A particle in a wavy disc with the harmonics 3 and 5

A hard wall follows (0.6ρ cos t, ρ sin t), with ρ = 1 + 0.05 cos 3t + 0.1 cos 5t. Bound the lowest eigenvalue λ of the continuum −∇² inside.

Bounds, including those on the sums u and v, are rounded outwards (lower ones down, upper ones up). Percentages come from the printed bounds.

The area is 0.60375π, so Faber–Krahn gives λ ≥ 9.578. In polar coordinates, these two sums solve −∇²ψ = k²ψ exactly, for k = 3.26 and 3.48:

u = J₀(3.26r) + 0.13 J₁(3.26r) cos θ − 0.7 J₂(3.26r) cos 2θ + 0.81 J₃(3.26r) cos 3θ + 0.03 J₄(3.26r) cos 4θ + 4.6 J₅(3.26r) cos 5θ
v = J₀(3.48r) + 0.15 J₁(3.48r) cos θ − 0.67 J₂(3.48r) cos 2θ + 0.71 J₃(3.48r) cos 3θ + 0.17 J₄(3.48r) cos 4θ + 3.1 J₅(3.48r) cos 5θ

Along the part of the wall that symmetry doesn't repeat, with each term rounded to three decimals and left out if that gives zero:

t | r, θ | u on the wall | v on the wall
0° | 0.690, 0.0° | 0.083 + 0.071 − 0.283 + 0.138 + 0.002 + 0.056 = 0.067 | 0.002 + 0.078 − 0.289 + 0.141 + 0.011 + 0.050 = −0.007
15° | 0.674, 24.1° | 0.113 + 0.066 − 0.184 + 0.040 − 0.025 = 0.010 | 0.032 + 0.073 − 0.189 + 0.041 − 0.001 − 0.023 = −0.067
30° | 0.659, 43.9° | 0.140 + 0.053 − 0.010 − 0.083 − 0.001 − 0.035 = 0.064 | 0.060 + 0.059 − 0.011 − 0.084 − 0.009 − 0.032 = −0.017
45° | 0.737, 59.0° | 0.001 + 0.035 + 0.142 − 0.161 − 0.001 + 0.032 = 0.048 | −0.080 + 0.037 + 0.143 − 0.162 − 0.008 + 0.029 = −0.041
60° | 0.917, 70.9° | −0.256 + 0.015 + 0.267 − 0.209 + 0.001 + 0.194 = 0.012 | −0.317 + 0.013 + 0.255 − 0.204 + 0.006 + 0.171 = −0.076
75° | 1.038, 80.9° | −0.361 + 0.004 + 0.313 − 0.138 + 0.005 + 0.232 = 0.055 | −0.393 + 0.002 + 0.282 − 0.131 + 0.030 + 0.202 = −0.008
90° | 1.000, 90.0° | −0.335 + 0.336 + 0.005 = 0.006 | −0.377 + 0.309 + 0.034 = −0.034
105° | 0.918, 99.1° | −0.258 − 0.007 + 0.323 + 0.115 + 0.003 − 0.140 = 0.036 | −0.319 − 0.006 + 0.308 + 0.112 + 0.022 − 0.124 = −0.007
120° | 0.917, 109.1° | −0.256 − 0.015 + 0.267 + 0.209 + 0.001 − 0.194 = 0.012 | −0.317 − 0.013 + 0.255 + 0.204 + 0.006 − 0.171 = −0.036
135° | 0.912, 121.0° | −0.251 − 0.023 + 0.160 + 0.246 − 0.002 − 0.081 = 0.049 | −0.313 − 0.021 + 0.153 + 0.240 − 0.015 − 0.072 = −0.028
150° | 0.784, 136.1° | −0.075 − 0.045 − 0.012 + 0.122 − 0.002 + 0.076 = 0.064 | −0.154 − 0.047 − 0.012 + 0.122 − 0.017 + 0.068 = −0.040
165° | 0.596, 155.9° | 0.257 − 0.069 − 0.159 − 0.030 + 0.014 = 0.013 | 0.182 − 0.078 − 0.165 − 0.031 − 0.001 + 0.013 = −0.080
180° | 0.510, 180.0° | 0.420 − 0.075 − 0.191 − 0.065 + 0.001 − 0.014 = 0.076 | 0.355 − 0.087 − 0.201 − 0.068 + 0.004 − 0.012 = −0.009

A fine grid with a bound on the second derivative proves u ≥ 0.0044 and v ≤ −0.0055 on the whole wall. As v(0) = 1, a nodal domain of v lies inside, so λ ≤ 3.48² = 12.1104. If u were negative somewhere inside, that nodal domain would have the level 3.26², and so by Faber–Krahn an area of at least 0.5441π. For r ≤ 0.25, |Jₘ(x)| ≤ (x/2)ᵐ/m! gives u ≥ J₀(0.815) − 0.121 > 0. The remaining area 0.54125π is too small. So u is positive, and by Barta λ ≥ 3.26² = 10.6276. Linear programs for the coefficients, which must leave a margin for the gaps in the grid, give:

highest order | lower | upper | gap/upper | time
0 | 5.32 | none found | – | 0.2 s
1 | 5.5 | 16.3 | 66% | 0.4 s
2 | 8.5 | 14.4 | 41% | 0.4 s
4 | 9.4 | 13.0 | 28% | 0.5 s
7 | 10.7 | 12.0 | 11% | 0.7 s
11 | 11.11 | 11.57 | 4.0% | 1.0 s
17 | 11.21 | 11.46 | 2.2% | 1.6 s

The best lower bound, 11.21, beats Faber–Krahn by 17%.